Handy–Bessis bounds for the potential 1/r + 0.5r + 0.25r² (five dimensions, ℓ = 0)

A particle in five dimensions has H = p² + V(r), with V = 1/r + 0.5r + 0.25r² and ħ = 2m = 1. Its angular momentum is ℓ = 0. Bound the lowest level of this sector, E₀.

Bounds, including derived ones, are rounded outwards (lower ones down, upper ones up). Widths come from the printed numbers.

The reduced radial function u obeys −u″ + Uu = Eu, with U = 2r⁻² + r⁻¹ + 0.5r + 0.25r², and vanishes at the origin like r². The lowest state has no node, so μₜ = ∫rᵗ Gu dr, with G = r², are the moments of a positive measure. For a test function Gh, (H − E)Gh = GR with
  R = −h″ − 4r⁻¹h′ + (0.25r² + 0.5r + r⁻¹ − E)h.
At E = E₀, ∫GRu dr = 0. Taking h = rᵗ gives
  0.25μₜ₊₂ + 0.5μₜ₊₁ − Eμₜ + μₜ₋₁ − t(t + 3)μₜ₋₂ = 0
With μ₀ = 1, in terms of E, μ₁ and μ₋₁,
  μ₂ = 4E − 2μ₁ − 4μ₋₁
  μ₃ = −4 − 8E + 4μ₁ + 4Eμ₁ + 24μ₋₁
  μ₄ = 48 + 16E + 16E² − 12μ₁ − 16Eμ₁ − 48μ₋₁ − 16Eμ₋₁
  μ₅ = −96 − 64E − 64E² + 104μ₁ + 48Eμ₁ + 16E²μ₁ + 112μ₋₁ + 128Eμ₋₁

Their Hankel matrix must be positive, also when weighted by r⁻¹. For instance,
  μ₂ − μ₁² = 4E − 2μ₁ − 4μ₋₁ − μ₁² ≥ 0
  μ₁μ₃ − μ₂² = −16E² − 4μ₁ + 8Eμ₁ + 32Eμ₋₁ + 4Eμ₁² + 8μ₁μ₋₁ − 16μ₋₁² ≥ 0
Where that fails, some h has R > 0, which the integral above forbids at E₀. At E = 3.4,
  h = r² − 8r + 17
  h′ = 2r − 8
  h″ = 2
  R = 0.25r⁴ − 1.5r³ − 3.15r² + 36.7r − 75.8 + 49r⁻¹
R is positive for r > 0, with minimum 0.84 at r ≈ 3.94. As h > 0 too, the local energy E + R/h exceeds E, and E₀ > 3.4 (Barta).
At E = 4.14,
  h = r⁶ − 25r⁵ + 249r⁴ − 1230r³ + 2970r² − 2550r − 855
  h′ = 6r⁵ − 125r⁴ + 996r³ − 3690r² + 5940r − 2550
  h″ = 30r⁴ − 500r³ + 2988r² − 7380r + 5940
  R = 0.25r⁸ − 5.75r⁷ + 45.61r⁶ − 78.5r⁵ − 982.36r⁴ + 7188.7r³ − 21986.55r² + 35239.5r − 28710.3 + 9345r⁻¹
R is positive for r > 0, with minimum 1.2 at r ≈ 2.59. Here h changes sign at r ≈ 4.32. Kept only where h < 0, so that hR < 0, the test function is a trial state of energy below E, so E₀ < 4.14.
The table has the best bounds found as more moments are used, each with an exactly checked h. Diagonalization guides the search for E. The interval's width is relative to the first excitation energy in this sector, E₁ − E₀ ≈ 2.26.

moments up to | matrix size | E₀ | width | seconds
r² | 2 | ≥ 1.7 | — | 0.02
r⁴ | 3 | ≥ 3.62 | — | 0.02
r⁶ | 4 | [3.80, 5.1] | 0.58 | 0.03
r⁸ | 5 | [3.97, 4.127] | 0.069 | 0.03
r¹⁰ | 6 | [4.070, 4.124] | 0.024 | 0.04
r¹² | 7 | [4.0781, 4.088] | 0.0044 | 0.05
r¹⁴ | 8 | [4.0814, 4.08282] | 6.3×10⁻⁴ | 0.06
r¹⁶ | 9 | [4.08244, 4.08281] | 1.6×10⁻⁴ | 0.07
r²⁰ | 11 | [4.082526, 4.0825342] | 3.6×10⁻⁶ | 0.1
r²⁴ | 13 | [4.08253276, 4.08253296] | 8.8×10⁻⁸ | 0.2

With moments up to r⁸: without the matrix weighted by r⁻¹, only E₀ ≥ 0.7 is found. Any positive factor may multiply both the measure and the test function, which changes the recursion. With moments up to r⁸, and factors scaled to the diagonalized state's size:

factor | E₀ | width
exp(−0.5r) | [4.061, 4.18] | 0.053
exp(−r) | [4.048, 4.112] | 0.028
exp(−3r) | [4.036, 4.108] | 0.032
exp(−0.1r²) | [4.070, 4.103] | 0.015
exp(−0.3r²) | ≤ 4.08260 | —
exp(−0.7r²) | ≤ 4.23 | —

With the factor exp(−0.1r²),
  R = −h″ + (0.4r − 4r⁻¹)h′ + (0.21r² + 0.5r + 1 + r⁻¹ − E)h
  0.21μₜ₊₂ + 0.5μₜ₊₁ + [0.2(2t + 5) − E]μₜ + μₜ₋₁ − t(t + 3)μₜ₋₂ = 0
At E = 4.065,
  h = r⁶ − 14r⁵ + 60r⁴ − 514r² + 395r + 1660
  h′ = 6r⁵ − 70r⁴ + 240r³ − 1028r + 395
  h″ = 30r⁴ − 280r³ + 720r² − 1028
  R = 0.21r⁸ − 2.44r⁷ + 4.935r⁶ + 45.91r⁵ − 263.84r⁴ + 445.95r³ + 30.31r² − 736.675r + 447.1 + 80r⁻¹
R is positive for r > 0, with minimum 1.1 at r ≈ 3.11. Also h > 0, so E₀ > 4.065.
At E = 4.13,
  h = r⁴ − 12r³ + 46.3r² − 40r − 72
  h′ = 4r³ − 36r² + 92.6r − 40
  h″ = 12r² − 72r + 92.6
  R = 0.21r⁶ − 2.02r⁵ + 2.193r⁴ + 38.91r³ − 182.999r² + 335.5r − 277.64 + 88r⁻¹
R is positive for r > 0, with minimum 0.064 at r ≈ 2.33. Here h changes sign at r ≈ 4.31, so E₀ < 4.13.

moments up to | E₀ with this factor | width | seconds
r² | ≥ 2.7 | — | 0.02
r⁴ | [3.90, 6.0] | 0.93 | 0.03
r⁶ | [3.93, 4.115] | 0.082 | 0.03
r⁸ | [4.070, 4.103] | 0.015 | 0.03
r¹⁰ | [4.0815, 4.0842] | 0.0012 | 0.04
r¹² | [4.08224, 4.082565] | 1.4×10⁻⁴ | 0.05
r¹⁴ | [4.082525, 4.082565] | 1.8×10⁻⁵ | 0.06
r¹⁶ | [4.0825311, 4.0825341] | 1.3×10⁻⁶ | 0.07
r²⁰ | [4.08253285, 4.08253289] | 1.8×10⁻⁸ | 0.1

E₀ is concave in the coefficient of r in V, with slope ⟨r⟩. The same method gives E₀ ≥ 3.8772027 at 0.4 and E₀ ≥ 4.2842397 at 0.6. The chords to E₀ ≤ 4.08253289 at 0.5 put ⟨r⟩ in [2.017, 2.054], and diagonalization gives 2.035.

Let E* be the lowest level for ℓ = 1. With test functions r³ exp(−0.1r²) h,
  R = −h″ + (0.4r − 6r⁻¹)h′ + (0.21r² + 0.5r + 1.4 + r⁻¹ − E)h
  0.21μₜ₊₂ + 0.5μₜ₊₁ + [0.2(2t + 7) − E]μₜ + μₜ₋₁ − t(t + 5)μₜ₋₂ = 0
  μ₂ = (−140 + 100E − 50μ₁ − 100μ₋₁)/21
  μ₃ = (4900 − 5000E − 1280μ₁ + 2100Eμ₁ + 17600μ₋₁)/441
  μ₄ = (1019200 − 506000E + 210000E² + 250900μ₁ − 210000Eμ₁ − 418000μ₋₁ − 210000Eμ₋₁)/9261
At E = 5.15,
  h = r⁶ − 10r⁵ − 30r⁴ + 700r³ − 2600r² + 970r + 7180
  h′ = 6r⁵ − 50r⁴ − 120r³ + 2100r² − 5200r + 970
  h″ = 30r⁴ − 200r³ − 360r² + 4200r − 5200
  R = 0.21r⁸ − 1.6r⁷ − 12.65r⁶ + 150.5r⁵ − 207.5r⁴ − 2411.3r³ + 11442.8r² − 19059.5r + 10445 + 1360r⁻¹
R is positive for r > 0, with minimum 3.1 at r ≈ 3.47. Also h > 0, so E* > 5.15.
At E = 5.3,
  h = r⁴ − 12r³ + 46r² − 37r − 78.5
  h′ = 4r³ − 36r² + 92r − 37
  h″ = 12r² − 72r + 92
  R = 0.21r⁶ − 2.02r⁵ + 1.36r⁴ + 48.63r³ − 225.585r² + 424.25r − 374.85 + 143.5r⁻¹
R is positive for r > 0, with minimum 0.18 at r ≈ 2.60. Here h changes sign at r ≈ 4.23, so E* < 5.3.
Moments up to r²⁰ put E* in [5.17896978, 5.17896982], and E* − E₀ in [1.09643689, 1.09643697].